Ising model on the stretched triangular lattice, with J₁, J₂, J₄, J₅, J₆ and h

The infinite stretched triangular lattice consists of the integer points (x, y) with x + y even, with metric R² = x² + 5y². Each site has a spin σ = ±1, and H = Σ J σᵢσⱼ − Σ h σᵢ, counting each pair once, with couplings labelled by symmetry class.

class | R² | example | pairs per site
1 | 4 | (0,0) to (2,0) | 1
2 | 6 | (0,0) to (1,1) | 2
4 | 16 | (0,0) to (4,0) | 1
5 | 20 | (0,0) to (0,2) | 1
6 | 24 | (0,0) to (2,2) | 2

Bound the ground-state energy per site, E₀, for (J₁, J₂, J₄, J₅, J₆, h) = (20, −6, 8, −2, −1, 3), (6, 6, 5, 1, −1, 2), (10, 8, 7, 11, 5, 41), (6, 1, 6, 4, 5, 26), (−3, −1, 1, 1, 1, 3) and (8, 5, −2, 8, 7, 30).

With spatial averages M = ⟨σ⟩ and C = ⟨σᵢσⱼ⟩, the energy per site is E = J₁C₁ + 2J₂C₂ + J₄C₄ + J₅C₅ + 2J₆C₆ − hM. An inequality that holds in every state of a small cluster can be averaged over all the cluster's symmetry images. That makes it a linear constraint on these moments in any configuration, periodic or not. Below, a, b, c, … are the values on a cluster's sites, in order, and brackets give the classes of their pairs. Each step adds a constraint that the last optimum violates, and minimizes E again. The steps were picked from a wider search, with the final certificate known.

For (20, −6, 8, −2, −1, 3), E = −3M + 20C₁ − 12C₂ + 8C₄ − 2C₅ − 2C₆. Term by term, E ≥ −47 at the moments (M, C₁, C₂, C₄, C₅, C₆) = (1, −1, 1, −1, 1, 1).
On the pair a (0,0), b (4,0) [in class 4], L₁ = ⟨(1−a)(1−b)⟩ = 1 − 2M + C₄ ≥ 0. It was −2 at the last optimum; now linear programming gives E ≥ −44 at (0, −1, 1, −1, 1, 1).
On the straight row a (−2,0), b (0,0), c (2,0) [ab, bc in class 1; ac in 4], ⟨(a+b+c)²⟩ = 3 + 4C₁ + 2C₄ ≥ 1, as the sum is odd, so L₂ = 1 + 2C₁ + C₄ ≥ 0. It was −2; now E ≥ −31 at (1, −1, 1, 1, 1, 1).
On (0,0), (2,0), (1,1) [ab in 1; ac, bc in 2], (a+b−c)² ≥ 1 gives L₃ = 1 + C₁ − 2C₂ ≥ 0. It was −2; now E ≥ −19 at (1, −1, 0, 1, 1, 1).
On (0,0), (2,0), (0,2) [ab in 1; ac in 5; bc in 6], (a+b−c)² ≥ 1 gives L₄ = 1 + C₁ − C₅ − C₆ ≥ 0. It was −2; now E ≥ −16 at (0, 0, 1/2, −1, 1, 0).
The certificate is E + 16 = (3/2)L₁ + 6L₂ + 6L₃ + 2L₄ + (1/2)(1 + C₄), in which no term is negative. From above, a search of periodic cells suggests σ = −1 only where x ≡ 0, 1, 2, 3 mod 8 (8-site cell). Per cell 4 of 8, 4 of 16, 8 of 8, 0 of 8 and 8 of 16 pairs are antiparallel, which matches the optimum, so E₀ = −16.
Relative to the ordering energy (a uniformly random configuration’s energy minus this one’s), 16, the gap went 194%, 175%, 94%, 19%, 0, and dropping one constraint reopens it to 19% (L₁), 75% (L₂), 69% (L₃) or 19% (L₄). For general couplings the multipliers are h/2 on L₁, (J₁ + J₂ + 2J₆)/2 on L₂, −J₂ on L₃, −2J₆ on L₄, (2J₄ − J₁ − J₂ − 2J₆ − h)/2 on (1 + C₄) and 2J₆ − J₅ on (1 − C₅). Varying h alone, the proof holds for 0 ≤ h ≤ 4. Above 4 the structure is beaten by σ = −1 only where x ≡ 0, 1 mod 6 (6-site cell), with moments (1/3, −1/3, 1/3, −1/3, 1, −1/3).

For (6, 6, 5, 1, −1, 2), E = −2M + 6C₁ + 12C₂ + 5C₄ + C₅ − 2C₆. With L₁ to L₄, E ≥ −20 at (0, 0, −1, −1, −1, 1).
On the sites of L₃, (a+b+c)² ≥ 1 gives L₅ = 1 + C₁ + 2C₂ ≥ 0. It was −1; now E ≥ −14 at (0, 0, −1/2, −1, −1, 1).
On (−2,0), (2,0), (0,2) [ab in 4; ac, bc in 6], (a+b−c)² ≥ 1 gives L₆ = 1 + C₄ − 2C₆ ≥ 0. It was −2; now E ≥ −12 at (0, 0, −1/2, −1, −1, 0).
On (0,0), (1,1), (0,2) [ab, bc in 2; ac in 5], (a+b+c)² ≥ 1 gives L₇ = 1 + 2C₂ + C₅ ≥ 0. It was −1; now E ≥ −11 at (0, 0, −1/2, −1, 0, 0).
The certificate is E + 11 = L₁ + (1/2)L₂ + 5L₅ + L₆ + L₇ + (5/2)(1 + C₄). Take σ = −1 only where 3x − y ≡ 0, 2 mod 8 (4-site cell). Per cell 2 of 4, 6 of 8, 4 of 4, 2 of 4 and 4 of 8 pairs are antiparallel, which matches the optimum, so E₀ = −11.
Relative to the ordering energy, 11, the gap went 82%, 27%, 9.1%, 0, and dropping one constraint reopens it to 18% (L₁), 9.1% (L₂), 45% (L₅), 18% (L₆) or 9.1% (L₇). As C₂ = −1/2 − (1/4)L₂ + (1/2)L₅ + (1/4)(1 + C₄), any configuration within ε of E₀ has −1/2 − (1/2)ε ≤ C₂ ≤ −1/2 + (1/10)ε.

For (10, 8, 7, 11, 5, 41), E = −41M + 10C₁ + 16C₂ + 7C₄ + 11C₅ + 10C₆. With L₁ to L₇, E ≥ −65 at (1, −1, 0, 1, −1, −1).
On (0,0), (1,1) [in class 2], L₈ = ⟨(1−a)(1−b)⟩ = 1 − 2M + C₂ ≥ 0. It was −1; now E ≥ −47 at (3/5, −3/5, 1/5, 1/5, −1, −1).
On (0,0), (0,2) [in class 5], L₉ = ⟨(1−a)(1−b)⟩ = 1 − 2M + C₅ ≥ 0. It was −6/5; now E ≥ −115/3 at (1/3, −1/3, −1/3, −1/3, −1/3, −1).
On the sites of L₄, (a+b+c)² ≥ 1 gives L₁₀ = 1 + C₁ + C₅ + C₆ ≥ 0. It was −2/3; now E ≥ −127/4 at (1/4, 0, −1/2, −1/2, 0, −1).
On (0,0), (2,2) [in class 6], L₁₁ = ⟨(1−a)(1−b)⟩ = 1 − 2M + C₆ ≥ 0. It was −1/2; now E ≥ −95/3 at (1/3, −1/3, −1/3, −1/3, −1/3, −1/3).
On a (−2,0), b (0,0), c (2,0), d (0,2) [ab, bc in 1; ac in 4; bd in 5; ad, cd in 6], ⟨(a+b+c+d−1)²⟩ = 5 − 8M + 4C₁ + 2C₄ + 2C₅ + 4C₆ ≥ 1, so L₁₂ = 2 − 4M + 2C₁ + C₄ + C₅ + 2C₆ ≥ 0. It was −4/3; now E ≥ −25 at (1/3, −1/3, −1/3, −1/3, −1/3, 1/3).
On a (0,0), b (2,0), c (1,1), d (0,2) [ab in 1; ac, bc, cd in 2; ad in 5; bd in 6], ⟨(a+b+c+d−1)²⟩ = 5 − 8M + 2C₁ + 6C₂ + 2C₅ + 2C₆ ≥ 1, so L₁₃ = 2 − 4M + C₁ + 3C₂ + C₅ + C₆ ≥ 0. It was −2/3; now E ≥ −111/5 at (1/5, −1/5, −1/5, −3/5, −3/5, 1/5).
The certificate is E + 111/5 = (41/10)L₁ + (17/10)L₇ + (11/5)L₉ + (29/10)L₁₂ + (21/5)L₁₃. Take σ = −1 only where 2x + y ≡ 0, 1 mod 5 (5-site cell). Per cell 2 of 5, 6 of 10, 4 of 5, 4 of 5 and 6 of 10 pairs are antiparallel, and the moments are (1/5, 1/5, −1/5, −3/5, −3/5, −1/5), so E₀ = −111/5.
Relative to the ordering energy, 111/5, the gap went 193%, 112%, 73%, 43%, 43%, 13%, 0, and dropping one constraint reopens it to 12% (L₁), 5.1% (L₇), 8.1% (L₉), 11% (L₁₂) or 13% (L₁₃). The simpler choice of σ = −1 only where x ≡ 0 mod 3 (3-site cell) has moments (1/3, −1/3, −1/3, −1/3, 1, −1/3), so the certificate's nonzero terms are L₇ = 4/3 and L₉ = 4/3, and it lies (17/10)·(4/3) + (11/5)·(4/3) = 26/5 above the lower bound.

For (6, 1, 6, 4, 5, 26), E = −26M + 6C₁ + 2C₂ + 6C₄ + 4C₅ + 10C₆. With L₁ to L₁₃, E ≥ −14 at (1/5, 3/5, −1/5, −3/5, −3/5, −3/5).
On the sites of L₆, (a+b+c)² ≥ 1 gives L₁₄ = 1 + C₄ + 2C₆ ≥ 0. It was −4/5; now E ≥ −122/9 at (1/3, 1/3, −1/9, −1/3, −1/3, −1/3).
On a (0,0), b (2,0), c (1,1), d (0,2), e (2,2) [ab, de in 1; ac, bc, cd, ce in 2; ad, be in 5; ae, bd in 6], ⟨(a+b+c+d+e−2)²⟩ = 9 − 20M + 4C₁ + 8C₂ + 4C₅ + 4C₆ ≥ 1, so L₁₅ = 2 − 5M + C₁ + 2C₂ + C₅ + C₆ ≥ 0. It was −2/9; now E ≥ −40/3 at (1/3, 1/3, 0, −1/3, −1/3, −1/3).
The certificate is E + 40/3 = (8/3)L₁ + (1/2)L₉ + (7/3)L₁₁ + (5/2)L₁₂ + (5/6)L₁₄ + L₁₅. Take σ = −1 only where x + 3y ≡ 0, 2 mod 12 (6-site cell). Per cell 2 of 6, 6 of 12, 4 of 6, 4 of 6 and 8 of 12 pairs are antiparallel, which matches the optimum, so E₀ = −40/3.
Relative to the ordering energy, 40/3, the gap went 5.0%, 1.7%, 0, and dropping one constraint reopens it to 20% (L₁), 2.5% (L₉), 35% (L₁₁), 25% (L₁₂), 5.0% (L₁₄) or 1.7% (L₁₅). For general couplings the multipliers are (4J₄ + h − J₁ − 2J₅ − 4J₆)/6 on L₁, (2J₅ − J₁ − J₂)/2 on L₉, (2J₆ + h − J₁ − 3J₂ − 2J₄ − 2J₅)/3 on L₁₁, (J₁ − J₂)/2 on L₁₂, (3J₂ + 2J₄ + 2J₅ + 4J₆ − 2J₁ − h)/6 on L₁₄ and J₂ on L₁₅. Varying J₂ alone, the proof holds for 0 ≤ J₂ ≤ 2. Above 2 the structure is beaten by σ = −1 only where x ≡ 0 mod 3 (3-site cell), with moments (1/3, −1/3, −1/3, −1/3, 1, −1/3).

For (−3, −1, 1, 1, 1, 3), E = −3M − 3C₁ − 2C₂ + C₄ + C₅ + 2C₆. With L₁ to L₁₅, E ≥ −22/3 at (1/3, 1, 1, −1/3, −1/3, −1/3).
On the sites of L₂, (a−b+c)² ≥ 1 gives L₁₆ = 1 − 2C₁ + C₄ ≥ 0. It was −4/3; now E ≥ −7 at (0, 1, 1, 1, −1, −1).
On the sites of L₇, (a−b+c)² ≥ 1 gives L₁₇ = 1 − 2C₂ + C₅ ≥ 0. It was −2; now E ≥ −5 at (0, 1, 1, 1, 1, −1).
The certificate is E + 5 = (3/2)L₁₁ + (1/4)L₁₄ + (3/4)L₁₆ + L₁₇ + (3/2)(1 − C₁). Take σ = −1 only where y ≡ 0, 1 mod 4 (4-site cell). Per cell 0 of 4, 4 of 8, 0 of 4, 4 of 4 and 8 of 8 pairs are antiparallel, and the moments are (0, 1, 0, 1, −1, −1), so E₀ = −5.
Relative to the ordering energy, 5, the gap went 47%, 40%, 0, and dropping one constraint reopens it to 60% (L₁₁), 20% (L₁₆) or 40% (L₁₇). Dropping just L₁₄ costs nothing. The simpler choice of σ = +1 everywhere has moments (1, 1, 1, 1, 1, 1), so the certificate's nonzero term is L₁₄ = 4, and it lies (1/4)·4 = 1 above the lower bound.

For (8, 5, −2, 8, 7, 30), E = −30M + 8C₁ + 10C₂ − 2C₄ + 8C₅ + 14C₆. With L₁ to L₁₇, E ≥ −20 at (1/7, −5/7, −1/7, 1, 3/7, −5/7).
On the rectangle a (0,0), b (2,0), c (0,2), d (2,2) [ab, cd in 1; ac, bd in 5; ad, bc in 6], ⟨(a+b+c+d−1)²⟩ = 5 − 8M + 4C₁ + 4C₅ + 4C₆ ≥ 1, so L₁₈ = 1 − 2M + C₁ + C₅ + C₆ ≥ 0. It was −2/7; now E ≥ −58/3 at (0, −1/3, −1/3, 1, 1/3, −1).
On (0,0), (1,1), (2,2) [ab, bc in 2; ac in 6], (a+b+c)² ≥ 1 gives L₁₉ = 1 + 2C₂ + C₆ ≥ 0. It was −2/3; now E ≥ −92/5 at (1/5, −3/5, −1/5, 1, 3/5, −3/5).
On a (0,0), b (2,0), c (−1,1), d (1,1), e (3,1), f (0,2), g (2,2), add these lines, whose means follow the arrows:
  −(c + e) − 2(a + b + d + f + g) → −12M
  2(ab + fg) + cd + de → 6C₁
  2(ac + ad + bd + be + cf + df + dg + eg) → 16C₂
  −4ce → −4C₄
  2(af + bg) → 4C₅
  2(ag + bf) → 4C₆
Over 2⁷ states the least sum is −10, so L₂₀ = 5 − 6M + 3C₁ + 8C₂ − 2C₄ + 2C₅ + 2C₆ ≥ 0. It was −8/5; now E ≥ −18 at (1/5, 3/5, −1/5, 4/5, −3/5, −3/5).
On a (1,−1), b (0,0), c (2,0), d (−1,1), e (1,1), f (3,1), g (0,2), k (2,2), l (1,3), add:
  −3(d + f) − 4(a + b + c + g + k + l) − 6e → −36M
  3(de + ef) + 2(bc + gk) → 10C₁
  2(ab + ac + bd + be + ce + cf + dg + eg + ek + fk + gl + kl) → 24C₂
  −2df → −2C₄
  4(ae + el) + 2(bg + ck) → 12C₅
  2(ad + af + bk + cg + dl + fl) → 12C₆
Over 2⁹ states the least sum is −20, so L₂₁ = 10 − 18M + 5C₁ + 12C₂ − C₄ + 6C₅ + 6C₆ ≥ 0. It was −1; now E ≥ −124/7 at (1/7, 3/7, −1/7, 1, −3/7, −5/7).
The certificate is E + 124/7 = (37/7)L₁₁ + (32/7)L₁₈ + (5/7)L₁₉ + (3/7)L₂₀ + (3/7)L₂₁ + (5/7)(1 − C₄). Take σ = −1 only where 7x − y ≡ 0, 2, 6, 10, 20, 24 mod 28 (14-site cell). Per cell 4 of 14, 16 of 28, 0 of 14, 10 of 14 and 24 of 28 pairs are antiparallel, which matches the optimum, so E₀ = −124/7.
Relative to the ordering energy, 124/7, the gap went 13%, 9.1%, 3.9%, 1.6%, 0, and dropping one constraint reopens it to 17% (L₁₁), 9.4% (L₁₈), 1.6% (L₁₉), 3.9% (L₂₀) or 1.6% (L₂₁). For general couplings the multipliers are (6J₁ − 4J₂ − 20J₅ + 8J₆ + 5h)/14 on L₁₁, (6J₁ − 4J₂ + J₅ + 8J₆ − 2h)/7 on L₁₈, (4J₂ + 6J₅ + 20J₆ − 6J₁ − 5h)/14 on L₁₉, (18J₁ + 2J₂ − 18J₅ − 4J₆ + h)/28 on L₂₀, (2J₂ + 10J₅ + h − 10J₁ − 4J₆)/28 on L₂₁ and (26J₅ + 12J₆ − 26J₁ − 6J₂ − 28J₄ − 3h)/28 on (1 − C₄). Varying h alone, the proof holds for 18 ≤ h ≤ 32. Below 18 the structure is beaten by σ = −1 only where x ≡ 0, 1 mod 4 (4-site cell), with moments (0, −1, 0, 1, 1, −1).

The searches whose results were kept took 0.9 s.